Anticommutation bounds for the XYZ model on a singly bridged pair of tetrahedra

With Pauli matrices X, Y, Z on 8 sites, H is the sum of
XᵢXⱼ + 2YᵢYⱼ + 3ZᵢZⱼ on i–j = 1–2, 1–3, 1–4, 2–3, 2–4, 3–4, 4–5, 5–6, 5–7, 5–8, 6–7, 6–8, 7–8
Bound its lowest eigenvalue E₀.

Bounds, including those on the stars' eigenvalues, are rounded outwards (lower ones down, upper ones up). Percentages come from the printed bounds.

The 39 terms alone give E₀ ≥ −13×1 − 13×2 − 13×3 = −78. If strings P anticommute in pairs, (Σ cP)² = Σ c². Split H into such groups, and add up their minima:
  X₁X₂ + 3Z₁Z₃ + 2Y₂Y₃ ≥ −√14
  2Y₁Y₂ + 3Z₁Z₄ + X₂X₄ ≥ −√14
  3Z₁Z₂ + X₁X₃ + 2Y₁Y₄ ≥ −√14
  2Y₁Y₃ + X₁X₄ + 3Z₃Z₄ ≥ −√14
  X₂X₃ + 3Z₂Z₄ + 2Y₃Y₄ ≥ −√14
  3Z₂Z₃ + 2Y₂Y₄ + X₃X₄ ≥ −√14
  X₄X₅ + 2Y₅Y₆ + 3Z₅Z₇ ≥ −√14
  2Y₄Y₅ + X₅X₇ + 3Z₅Z₈ ≥ −√14
  3Z₄Z₅ + X₅X₆ + 2Y₅Y₈ ≥ −√14
  3Z₅Z₆ + X₆X₇ + 2Y₆Y₈ ≥ −√14
  2Y₅Y₇ + 3Z₆Z₇ + X₇X₈ ≥ −√14
  X₅X₈ + 3Z₆Z₈ + 2Y₇Y₈ ≥ −√14
  2Y₆Y₇ + X₆X₈ + 3Z₇Z₈ ≥ −√14
So E₀ ≥ −13×√14 ≥ −48.642.

Or split H into stars, each with half of each of one site's bonds. Their lowest eigenvalues are at least −5.606 for {1,2,3,6,7,8} and −6.947 for {4,5}, so E₀ ≥ −47.53.

From above, take a stabilizer state with X₁X₂ = Y₁Y₂ = X₃X₄ = Y₃Y₄ = X₅X₇ = Y₅Y₇ = X₆X₈ = Y₆Y₈ = −1. Then Z₁Z₂ = −X₁X₂·Y₁Y₂ = −1, Z₃Z₄ = −X₃X₄·Y₃Y₄ = −1, Z₅Z₇ = −X₅X₇·Y₅Y₇ = −1 and Z₆Z₈ = −X₆X₈·Y₆Y₈ = −1. The other 27 terms average 0, as each anticommutes with one of these (X₁X₃ with Y₁Y₂, Y₁Y₃ with X₁X₂, Z₁Z₃ with X₁X₂, X₁X₄ with Y₁Y₂, Y₁Y₄ with X₁X₂, Z₁Z₄ with X₁X₂, X₂X₃ with Y₁Y₂, Y₂Y₃ with X₁X₂, …). So E₀ ≤ −4×3 − 4×2 − 4×1 = −24.

Diagonalization certifies −25.14755 ≤ E₀ ≤ −25.14754. Relative to that upper bound, the groups are 93% off, the stars 89% and the stabilizer state 4.6%. A moment bound minimizes ⟨H⟩ requiring only ⟨O†O⟩ ≥ 0, for O in the span of 1 and:
  the 24 single Paulis (15 moments after symmetry): E₀ ≥ −30.001, 19% off
  the 39 terms, knowing only which anticommute (Lovász): E₀ ≥ −48.642, 93% off
  the terms, with their true products (51 moments): E₀ ≥ −25.1476, <0.001% off
  + all strings on a site or bond (78 moments, 0.1 s): E₀ ≥ −25.1476, <0.001% off
  + products of touching terms (118 moments, 0.5 s): E₀ ≥ −25.1476, <0.001% off
  + products of any two terms (325 moments, 34 s): E₀ ≥ −25.1476, <0.001% off

Uncertified means of each type of term:
term | Lovász | last relaxation | a ground state
XX | −0.267 | −0.302 | −0.302
YY | −0.535 | −0.311 | −0.311
ZZ | −0.802 | −0.337 | −0.337